Sturmian bounds for H₆⁵⁺ as a piece of the triangular lattice

Nuclei 1–6, each of charge 1, are fixed in the xy plane at (0,0), (2,0), (3,1), (5,1), (7,1) and (8,2), with x in units of 0.5 and y in units of 0.5√3. An electron in ℝ³, at distances r₁, …, r₆ from them, has H = −½Δ − 1/r₁ − … − 1/r₆ in atomic units. We enclose its ground energy E.

Bounds are rounded outwards (lower ones down, upper ones up), and the ratios Mv/v up for E's lower bound and down for its upper one. Gaps and percentages of −E come from the printed bounds.

The point group is Cs, and no two sites are equivalent. The table gives the distances Rᵢⱼ, the potential of the other charges Zⱼ, and ⟨H⟩ (rounded up) in each nucleus's own 1s orbital. Distances, overlaps and matrices are shown rounded, but used unrounded.
site | to 1 | to 2 | to 3 | to 4 | to 5 | to 6 | Σ Zⱼ/Rᵢⱼ | 1s energy
1 | 0 | 1 | 1.73 | 2.65 | 3.61 | 4.36 | 2.46 | −2.63
2 | 1 | 0 | 1 | 1.73 | 2.65 | 3.46 | 3.24 | −3.14
3 | 1.73 | 1 | 0 | 1 | 2 | 2.65 | 3.46 | −3.33
4 | 2.65 | 1.73 | 1 | 0 | 1 | 1.73 | 3.53 | −3.38
5 | 3.61 | 2.65 | 2 | 1 | 0 | 1 | 3.16 | −3.07
6 | 4.36 | 3.46 | 2.65 | 1.73 | 1 | 0 | 2.47 | −2.64
Site 4 gives E ≤ −3.38, and merging all 6 units of charge gives E ≥ −18.

In the inner product of −½Δ + k²/2, k/rᵢ = Σₙ Pᵢₙ/n, where Pᵢₙ projects on the n² Sturmians of shell n about site i (hydrogen orbitals, all with exponent k). So H ≥ −k²/2 exactly when K = Σ ZᵢPᵢₙ/n is at most k (Birman–Schwinger). Past shell N, replacing 1/n by 1/(N+1) raises K and gives a lower bound on E, while replacing it by 0 gives an upper bound. As Σₙ Pᵢₙ = 1, either leaves a finite matrix.

For N = 1, K ≤ 3 + ½Σ ZᵢPᵢ₁, and that sum's nonzero eigenvalues are those of Mᵢⱼ = S(Rᵢⱼ)Zⱼ, with the overlap S(R) = (1+kR)e^(−kR). For a positive v, the top one lies between the least and greatest (Mv)ᵢ/vᵢ (Collatz–Wielandt). At k = 3.7, S(1) = 0.116, S(1.73) = 0.012, S(2) = 0.0051, S(2.65) = 0.00060 and the rest are under 0.0005. Here are M and a v:
M | 1 | 2 | 3 | 4 | 5 | 6 | v | Mv/v
1 | 1 | 0.116 | 0.012 | 0.001 | <0.001 | <0.001 | 1 | 1.130
2 | 0.116 | 1 | 0.116 | 0.012 | 0.001 | <0.001 | 1 | 1.246
3 | 0.012 | 0.116 | 1 | 0.116 | 0.005 | 0.001 | 1 | 1.251
4 | 0.001 | 0.012 | 0.116 | 1 | 0.116 | 0.012 | 1 | 1.258
5 | <0.001 | 0.001 | 0.005 | 0.116 | 1 | 0.116 | 1 | 1.239
6 | <0.001 | <0.001 | 0.001 | 0.012 | 0.116 | 1 | 1 | 1.130
So K ≤ 3 + 1.258/2 ≤ 3.7, and E ≥ −6.845.
For the upper bound, K ≥ Σ ZᵢPᵢ₁. At k = 1.95, S(1) = 0.420, S(1.73) = 0.149, S(2) = 0.099, S(2.65) = 0.035, S(3.46) = 0.0090, S(3.61) = 0.0071 and S(4.36) = 0.0019. Here are M and a v:
M | 1 | 2 | 3 | 4 | 5 | 6 | v | Mv/v
1 | 1 | 0.420 | 0.149 | 0.035 | 0.007 | 0.002 | 7 | 2.014
2 | 0.420 | 1 | 0.420 | 0.149 | 0.035 | 0.009 | 11 | 1.977
3 | 0.149 | 0.420 | 1 | 0.420 | 0.099 | 0.035 | 13 | 1.950
4 | 0.035 | 0.149 | 0.420 | 1 | 0.420 | 0.149 | 13 | 1.968
5 | 0.007 | 0.035 | 0.099 | 0.420 | 1 | 0.420 | 10 | 2.012
6 | 0.002 | 0.009 | 0.035 | 0.149 | 0.420 | 1 | 7 | 1.958
So K reaches 1.950 ≥ 1.95, and E ≤ −1.90125.

More shells, with k tuned, give these bounds in interval arithmetic. Only functions invariant under Cs are needed, as the ground state is positive.
N | functions | tail 6/(N+1) | lower | upper | gap/(−E) | time
1 | 6 | 3 | −6.56 | −1.92 | 118% | 30 ms
2 | 24 | 2 | −4.61 | −2.71 | 48% | 20 ms
3 | 60 | 3/2 | −4.15 | −3.29 | 22% | 20 ms
4 | 120 | 6/5 | −4.01 | −3.63 | 9.7% | 30 ms
6 | 336 | 6/7 | −3.942 | −3.866 | 1.9% | 90 ms
8 | 720 | 2/3 | −3.931 | −3.906 | 0.64% | 0.5 s
11 | 1716 | 1/2 | −3.9264 | −3.9179 | 0.22% | 3.8 s
From N = 6 to 11 the gap falls like N^−3.6. The upper bound passes site 4's −3.38 by N = 4. An uncertified Ritz calculation in 294 Gaussians gives −3.9234.

A cut only misprices the weight beyond it. Here, uncertified, are the N = 11 trial state's weights ⟨Pᵢₙ⟩ in percent, the Gaussians' ⟨1/rᵢ⟩ = −∂E/∂Zᵢ, and the same derivative of the N = 2 lower bound.
site | n=1 | 2 | 3 | 4 | 5 | 6 | n>6 | ⟨1/rᵢ⟩ | at N=2
1 | 3.3 | 11.5 | 22.4 | 24.6 | 17.7 | 9.8 | 10.7 | 0.527 | 0.931
2 | 19.9 | 27.7 | 26.1 | 14.9 | 6.2 | 2.4 | 2.8 | 0.872 | 1.25
3 | 40.6 | 35.0 | 15.7 | 5.8 | 1.4 | 0.6 | 0.9 | 1.18 | 1.45
4 | 43.2 | 32.1 | 17.7 | 3.9 | 1.8 | 0.4 | 0.9 | 1.21 | 1.43
5 | 14.8 | 23.7 | 25.9 | 19.0 | 9.1 | 3.6 | 3.9 | 0.777 | 1.13
6 | 3.0 | 10.2 | 20.7 | 24.4 | 19.3 | 11.0 | 11.4 | 0.509 | 0.902
So ⟨−½Δ⟩ ≈ −3.923 + 0.527 + 0.872 + 1.18 + 1.21 + 0.777 + 0.509 ≈ 1.2. Cutting only some sites from 8 shells to 2 drops the lower bound from −3.931 to −4.129 for {6} (5.1% of −E), −4.119 for {1} (4.8%), −4.033 for {5} (2.6%), −4.007 for {2} (1.9%), −3.955 for {3} (0.61%) and −3.951 for {4} (0.51%).

Multiplying every length by t, at N = 8, with the nuclear repulsion U ≥ 9.161/t:
t | E | gap/(−E) | E + U at least
0.25 | [−9.2578, −9.2477] | 0.11% | 27.3
0.5 | [−6.243, −6.228] | 0.24% | 12.0
0.75 | [−4.794, −4.775] | 0.40% | 7.42
1 | [−3.931, −3.906] | 0.64% | 5.23
1.25 | [−3.354, −3.321] | 0.99% | 3.97
1.5 | [−2.939, −2.898] | 1.4% | 3.16
2 | [−2.384, −2.319] | 2.8% | 2.19
E rises with t (Lieb–Simon), so each row's lower bound holds out to the next, starting from −18 at t = 0. That keeps E + U above hydrogen's −0.5 for all t ≤ 2.